Three lower bounds compared for a quartic-plus-sextic potential in two dimensions

(a) A particle in two dimensions has H = −∇² + V with V = 4r⁶ + 4r⁴ (ħ²/2m = 1). E₀ is its lowest energy with angular momentum ℓ = 1. Bound E₀ by a solvable potential, by a factorization and by Temple's inequality.
(b) As in (a), with ℓ = 2.

Bounds are rounded outwards (lower ones down, upper ones up), and energy variances are rounded up. Gaps, percentages and ratios of misses come from the rounded numbers as printed.

(a) Writing ψ = re^(iθ)f(r) makes f a radial function in 4 dimensions, with ∇²f = f″ + 3f′/r and weight r³.

The harmonic potential V₀ = 9r² has levels eₙ = 3(4n + 4). Since
  V − V₀ + 25/8 = 4r⁶ + 4r⁴ − 9r² + 25/8 = 4r²(r² − 1/2)² + 8(r² − 5/8)² ≥ 0
min–max gives E₀ ≥ 12 − 25/8 = 71/8.

For real W(r), integrating ‖f′ + Wf‖² by parts gives H = A†A + U, with A = d/dr + W and U = V + div W − W², where div W = W′ + 3W/r (it is enough to treat f that vanish near r = 0). As A†A ≥ 0, E₀ ≥ inf U, and a number lies under U if the difference can be written with no negative term. With W = br³ + ar, U = (4 − b²)r⁶ + (4 − 2ab)r⁴ + (6b − a²)r² + 4a, and inf U is largest near a = 2.64 and b = 1.39. For W = 7r³/5 + 53r/20,
  div W = 42r²/5 + 53/5 and W² = 49r⁶/25 + 371r⁴/50 + 2809r²/400
  U = 51r⁶/25 − 171r⁴/50 + 551r²/400 + 53/5
  U − 158/15 = 51r⁶/25 − 171r⁴/50 + 551r²/400 + 1/15 = (51/25)r²(r² − 7/8)² + (3/20)(r² − 2/3)² + r²/64 ≥ 0
so E₀ ≥ 158/15 > 10.53.

Let E₁ be the next level in this sector. The harmonic potential V₀ = 16r² has levels eₙ = 4(4n + 4). Since
  V − V₀ + 25/3 = 4r⁶ + 4r⁴ − 16r² + 25/3 = 4r²(r² − 1)² + 12(r² − 5/6)² ≥ 0
min–max gives E₁ ≥ 32 − 25/3 = 71/3. If E₁ ≥ ρ, then (H − E₀)(H − ρ) ≥ 0, so a state of mean energy η < ρ and variance σ² gives Temple's bounds η − σ²/(ρ − η) ≤ E₀ ≤ η.

For f = (1 + 2r²)φ with φ = e^(−3r²), (H − 11)f = (8r⁸ + 12r⁶ − 68r⁴ + 38r² − 3)φ. Averaging over the normalized φ², ⟨rⁿ⁺²⟩/⟨rⁿ⟩ = (n + 4)/12, so ⟨r²⟩ = 1/3, ⟨r⁴⟩ = 1/6, ⟨r⁶⟩ = 1/9, ⟨r⁸⟩ = 5/54, ⟨r¹⁰⟩ = 5/54, ⟨r¹²⟩ = 35/324, ⟨r¹⁴⟩ = 35/243 and ⟨r¹⁶⟩ = 35/162. Then
  ‖f‖² = ⟨4r⁴ + 4r² + 1⟩ = 2/3 + 4/3 + 1 = 3
  (f, (H − 11)f) = ⟨16r¹⁰ + 32r⁸ − 124r⁶ + 8r⁴ + 32r² − 3⟩ = 40/27 + 80/27 − 124/9 + 4/3 + 32/3 − 3 = −1/3
  ‖(H − 11)f‖² = ⟨64r¹⁶ + 192r¹⁴ − 944r¹² − 1024r¹⁰ + 5488r⁸ − 5240r⁶ + 1852r⁴ − 228r² + 9⟩ = 1120/81 + 2240/81 − 8260/81 − 2560/27 + 13720/27 − 5240/9 + 926/3 − 76 + 9 = 995/81
so η = 11 + (−1/3)/3 = 98/9 and σ² = (995/81)/3 − (1/9)² = 992/243. Thus E₀ ≥ 98/9 − (992/243)/(71/3 − 98/9) = 32818/3105 > 10.56.

So 10.56 ≤ E₀ ≤ 10.89, a gap of 3.1% of the height above the bottom of the well. Numerically (uncertified) E₀ ≈ 10.734. On the same scale the lower bounds 8.87, 10.53 and 10.56 miss it by 17%, 1.9% and 1.6%, and the upper by 1.5%. Here Temple's inequality comes 0.204/0.174 ≈ 1.2 times closer than the factorization.

(b) Writing ψ = r²e^(2iθ)f(r) makes f a radial function in 6 dimensions, with ∇²f = f″ + 5f′/r and weight r⁵.

The harmonic potential V₀ = 16r² has levels eₙ = 4(4n + 6). Since
  V − V₀ + 25/3 = 4r⁶ + 4r⁴ − 16r² + 25/3 = 4r²(r² − 1)² + 12(r² − 5/6)² ≥ 0
min–max gives E₀ ≥ 24 − 25/3 = 47/3.

For real W(r), integrating ‖f′ + Wf‖² by parts gives H = A†A + U, with A = d/dr + W and U = V + div W − W², where div W = W′ + 5W/r (it is enough to treat f that vanish near r = 0). With W = br² + a, U = 4r⁶ + (4 − b²)r⁴ − 2abr² + 7br − a² + 5a/r, and inf U is largest near a = 0.828 and b = 3.50. For W = 87r²/25 + 21/25,
  div W = 609r/25 + 21/(5r) and W² = 7569r⁴/625 + 3654r²/625 + 441/625
  U = 4r⁶ − 5069r⁴/625 − 3654r²/625 + 609r/25 − 441/625 + 21/(5r)
  r(U − 11178/625) = 4r⁷ − 5069r⁵/625 − 3654r³/625 + 609r²/25 − 11619r/625 + 21/5 = (r − 1)²[r(r − 1/2)²(4r² + 12r + 9306/625) + (7293/625)(r − 31/52)² + 6879/130000] + 8r³/625 ≥ 0
so E₀ ≥ 11178/625 > 17.88.

The harmonic potential V₀ = 25r² has levels eₙ = 5(4n + 6). Since
  V − V₀ + 53/3 = 4r⁶ + 4r⁴ − 25r² + 53/3 = 4r²(r² − 1)² + 12(r² − 29/24)² + 7/48 ≥ 0
min–max gives E₁ ≥ 50 − 53/3 = 97/3.

For f = (1 + 3r²/2)φ with φ = e^(−3r²), (H − 18)f = (6r⁸ + 10r⁶ − 50r⁴ + 27r²)φ. Averaging over the normalized φ², ⟨rⁿ⁺²⟩/⟨rⁿ⟩ = (n + 6)/12, so ⟨r²⟩ = 1/2, ⟨r⁴⟩ = 1/3, ⟨r⁶⟩ = 5/18, ⟨r⁸⟩ = 5/18, ⟨r¹⁰⟩ = 35/108, ⟨r¹²⟩ = 35/81, ⟨r¹⁴⟩ = 35/54 and ⟨r¹⁶⟩ = 175/162. Then
  ‖f‖² = ⟨9r⁴/4 + 3r² + 1⟩ = 3/4 + 3/2 + 1 = 13/4
  (f, (H − 18)f) = ⟨9r¹⁰ + 21r⁸ − 65r⁶ − 19r⁴/2 + 27r²⟩ = 35/12 + 35/6 − 325/18 − 19/6 + 27/2 = 37/36
  ‖(H − 18)f‖² = ⟨36r¹⁶ + 120r¹⁴ − 500r¹² − 676r¹⁰ + 3040r⁸ − 2700r⁶ + 729r⁴⟩ = 350/9 + 700/9 − 17500/81 − 5915/27 + 7600/9 − 750 + 243 = 1538/81
so η = 18 + (37/36)/(13/4) = 2143/117 and σ² = (1538/81)/(13/4) − (37/117)² < 5.75. Thus E₀ ≥ 2143/117 − 5.75/(97/3 − 2143/117) > 17.90.

So 17.90 ≤ E₀ ≤ 18.32, a gap of 2.3% of the height above the bottom of the well. Numerically (uncertified) E₀ ≈ 18.145. On the same scale the lower bounds 15.66, 17.88 and 17.90 miss it by 14%, 1.5% and 1.4%, and the upper by 0.96%.